Heat-bath dynamics of a binary source with two bits of memory

A doubly infinite stationary sequence of bits continues with a 1 after 00, 01, 10 and 11 with probabilities 3/4, 1/4, 3/4 and 1/2. At rate 1 each site is redrawn given all the others. Bound the generator's gap Δ in equilibrium.

All bounds are rounded outwards (lower ones down, upper ones up), and net rates are rounded down. The percentage width comes from the printed bounds, as does the percentage after “at least”, which is rounded down.

Minus the generator is H = Σhᵢ, with projectors hᵢ = 1 − (conditional average over site i). In each context, with a dot for that site, the odds of 0:1 are
1:9 in 00·00 00·01 10·00 10·01
3:2 in 00·10 01·00 01·01 10·10
1:2 in 00·11 10·11 11·00 11·01
27:4 in 01·10
9:4 in 01·11 11·10
3:4 in 11·11

Path coupling gives Δ ≥ κ if a one-site difference between two copies always heals faster, by κ, than it spreads. It spreads to a neighbour at the difference of that neighbour's two flip rates. The worst contexts, one for each net rate:
context | healing rate | spreading rates at offsets −2,−1,1,2 | net
0101·1011 | 1 | 72/403, 7/30, 7/30, 24/91 | 0.0909
0000·1010 | 1 | 0, 7/30, 1/2, 72/403 | 0.0880
1101·1011 | 1 | 24/91, 7/30, 7/30, 24/91 | 8/1365
0000·1011 | 1 | 0, 7/30, 1/2, 24/91 | 4/1365
0000·0000 | 1 | 0, 1/2, 1/2, 0 | 0
So it fails.

H² is H plus anticommutators, and only nearby ones can be negative. They obey {hᵢ,hⱼ} ≥ −c(hᵢ + hⱼ), with c the largest canonical correlation below 1 between the two sites, given the rest. The leading cases at each distance, one for each nonzero value:
context | joint weights | c²
00··00 | [[1,9], [9,6]] | 75²/(10·15·10·15) = 1/4
00··10 | [[3,2], [27,4]] | 42²/(5·31·30·6) = 49/775
00··11 | [[1,2], [9,4]] | 14²/(3·13·10·6) = 49/585
01··10 | [[27,18], [18,8]] | 108²/(45·26·45·26) = 36/4225
01··11 | [[9,18], [6,8]] | 36²/(27·14·15·26) = 4/455
11··11 | [[3,6], [6,8]] | 12²/(9·14·9·14) = 4/441
00·1·00 | [[3,2], [2,4]] | 8²/(5·6·5·6) = 16/225
00·1·10 | [[27,4], [18,8]] | 144²/(31·26·45·12) = 96/2015
00·1·11 | [[9,4], [6,8]] | 48²/(13·14·15·12) = 32/455
01·1·10 | [[243,36], [36,16]] | 2592²/(279·52·279·52) = 0.0319
01·1·11 | [[81,36], [12,16]] | 864²/(117·28·93·52) = 0.0471
11·1·11 | [[27,12], [12,16]] | 288²/(39·28·39·28) = 0.0696
So c ≤ 1/2 and 4/15 at distances 1 and 2: H² ≥ (1 − 2Σc)H has coefficient −8/15 and fails.

The transfer matrix on 00, 01, 10, 11 is [[1,3,0,0], [0,0,3,1], [1,3,0,0], [0,0,2,2]]/4. From x(x − 1)(16x² + 4x − 3) = 0 its top eigenvalue is 1, with left vector (2, 6, 6, 3) and right (1, 1, 1, 1). So P(000) = 1/34, P(001) = 3/34, P(010) = 9/34, P(011) = 3/34, P(100) = 3/34, P(101) = 9/34, P(110) = 3/34, P(111) = 3/34.

Upper bounds. A test function Σₓe^(ikx)uₓ gives Δ ≤ f/S, its Dirichlet form over its variance, per site. Below, [w] is 1 where the string w occurs and 0 elsewhere. For u = [0] at k = π, f sums probability × rate × |change|² over one direction of each move that contributes: 0(1→0)0 9/34 × 1/10 × 1; 0(1→0)10 3/68 × 3/5 × 1; 0(1→0)11 3/68 × 1/3 × 1; 01(1→0)0 3/68 × 3/5 × 1; 01(1→0)10 3/136 × 27/31 × 1; 01(1→0)11 3/136 × 9/13 × 1; 11(1→0)0 3/68 × 1/3 × 1; 11(1→0)10 3/136 × 9/13 × 1; 11(1→0)11 3/136 × 3/7 × 1. S is the Fourier sum of the covariances at all distances, and both come from unrounded values. The best few distinct bounds from each length of string, with k the best multiple of π/2 or π/3 for each u:
u | mean | covariance at distance 0, 1, … | k | S | f | Δ ≤
[0] | 8/17 | 72/289, −30/289, 21/289 | π | 40/51 | 0.168 | 0.215
[01] | 6/17 | 66/289, −36/289, 171/2312 | π | 14/17 | 0.2504 | 0.305
[11] | 3/17 | 42/289, 33/578, 15/1156 | 0 | 1494/4913 | 0.319 | 1.05
[010] | 9/34 | 225/1156, −81/1156, 729/9248 | π | 45/68 | 0.187 | 0.283
[101] | 9/34 | 225/1156, −81/1156, 729/9248 | π | 12/17 | 0.190 | 0.270
[0101] | 27/136 | 0.159, −729/18496, 0.0723, −729/18496 | π | 621/1088 | 0.2116 | 0.371
Optimizing u on 3, 4, 5, 7, 9 sites (4, 8, 16, 64, 256 parameters, 0.9 s) gives Δ ≤ 0.2136, 0.2135, 0.2134, 0.2134, 0.2134 at k = π.

Lower bounds. Let εₘ be the least nonzero level of m consecutive terms with the worst fixed boundary. Terms more than 2 apart commute, so their products are ≥ 0, and ‖h‖ ≤ 1. Squaring the block and adding its translates, as Knabe did, then gives Δ ≥ (mεₘ − 2²)/(m − 2), which no length below makes positive. A semidefinite program also finds a γ for which H² − γH splits into positive m-term pieces and positive distant products, so Δ ≥ γ.
m | largest matrix | εₘ ≥ | that boundary | unknowns in the program | γ | seconds
3 | 8 | 0.4504 | 00…00 | 96 | 0.2034 | 0.1
4 | 16 | 0.3640 | 00…00 | 448 | 0.2110 | 0.2
5 | 32 | 0.3370 | 00…00 | 1920 | 0.2115 | 2
6 | 64 | 0.3043 | 00…00 | – | not run | 0.04
7 | 128 | 0.2890 | 00…00 | – | not run | 0.2
8 | 256 | 0.2736 | 00…00 | – | not run | 0.9

So 0.2115 ≤ Δ ≤ 0.2134, a width of 0.89% of the upper bound. The level ε₈ exceeds Δ by at least 28%.